The ground-state spin of spins 1/2 on a triangulated polyhedron with 15 vertices

All 15 sites have spin s = 1/2. H = Σ J Sᵢ·Sⱼ over 39 bonds:
J = 1 on the path 1–2–…–15, 1–3, 1–9, 1–10, 2–4, 2–10, 3–7, 3–8, 3–9, 4–7, 4–10, 4–11, 5–7, 5–11, 6–11, 6–12, 7–12, 8–12, 8–14, 8–15, 9–13, 9–14, 10–13, 11–13, 12–15, 13–15
Without diagonalizing, which total spin from 1/2 to 15/2 has the least energy E(S)? M is the total Sᶻ.

Bounds are rounded outwards (lower ones down, upper ones up). Differences and the percentage come from the printed bounds.

Lieb–Mattis fails on the loop 1–2–3–1, with its 3 antiferromagnetic bonds. A best collinear state turns 2, 4, 6, 8, 9, 13 down and frustrates 13 bonds, for an energy −9.75 + 2×3.25 = −3.25 and |M| = 3/2. Others tie with it at |M| = 1/2 and 5/2. A matrix-product state certifies E(1/2) ≤ −7.7585. Any sector with a lower bound above that is out.

Split H − 3M into solvable pieces and their symmetry images, whose minima add up to a lower bound. S(A) sums the spins on the sites A. M′ is a piece's own M:
  0.25 S(1,2,3)² − 0.75M′ is least at spin 1/2: 0.25×0.75 − 0.75×(1/2) = −0.1875; likewise S(1,2,10)², S(5,6,7)², S(5,6,11)², S(8,14,15)² and S(13,14,15)²
  0.25 S(1,3,9)² − 0.75M′ is least at spin 1/2: 0.25×0.75 − 0.75×(1/2) = −0.1875 [12 images]
  0.25 S(3,4,7)² is least at spin 1/2: 0.25×0.75 = 0.1875; likewise S(3,8,9)², S(4,10,11)², S(7,8,12)², S(9,10,13)² and S(11,12,13)²
  0.25 S(3,7,8)² − 0.75M′ is least at spin 1/2: 0.25×0.75 − 0.75×(1/2) = −0.1875; likewise S(10,11,13)²
Bonds in several pieces get their full J: 2×0.5 = 1 on 1–2, 1–3, 1–9, 3–4, 3–7 (and bonds equivalent by symmetry). The pieces' fields total 4×0.75 = 3 on every site. Subtract the squares' s(s+1) terms, 14.625. The sum is −6×0.1875 − 12×0.1875 + 6×0.1875 − 2×0.1875 − 14.625 = −17.25, so at M = S, E(S) ≥ −17.25 + 3S. That reaches −7.7585 at S ≈ 3.16, and excludes S ≥ 7/2.

A moment bound minimizes ⟨H⟩ requiring only ⟨O†O⟩ ≥ 0 for spin polynomials O of a given degree (at degree 3, scalars and vectors on connected sites), and that S² acts as S(S+1) in the moments used. Optimality adds two facts about a sector's lowest state: ⟨[H, Sᵢ·Sⱼ×Sₖ]⟩ = 0, and ⟨[O, [H, O]]⟩ ≥ 0 for O = Σ c Sᵢ·Sⱼ. Certified bounds on E(S) (costs are for S = 1/2), with a dash where one wasn't run:
S | multiplets | degree 1 (16 moments, <0.1 s) ≥ | degree 2 (430, 0.6 s) ≥ | + optimality (430, 1 s) ≥ | + degree 3 (3614, 25 s) ≥ | trial ≤
1/2 | 1430 | −14.4545 | −8.1839 | −8.1088 | −7.9044 | −7.7585
3/2 | 2002 | −13.7696 | −7.4823 | −7.3867 | −7.2066 | −6.9355
5/2 | 1638 | −12.6187 | −6.1893 | – | – | –
The spins not listed are already excluded.

Degree 1 removes none; degree 2 removes S = 3/2 and 5/2. E(1/2) is enclosed to 0.1459 (1.9% of 7.7585). So the ground state has S = 1/2. The lowest level of another spin lies between −7.2066 + 7.7585 = 0.5519 and −6.9355 + 7.9044 = 0.9689 higher.

Uncertified, symmetrized ⟨Sᵢ·Sⱼ⟩ at S = 1/2 in the last relaxation (trial state in brackets), for one bond of each symmetry class: −0.28 (−0.29) on 1–2, −0.19 (−0.19) on 1–3, −0.23 (−0.22) on 1–9, −0.19 (−0.19) on 3–4, −0.18 (−0.17) on 3–7.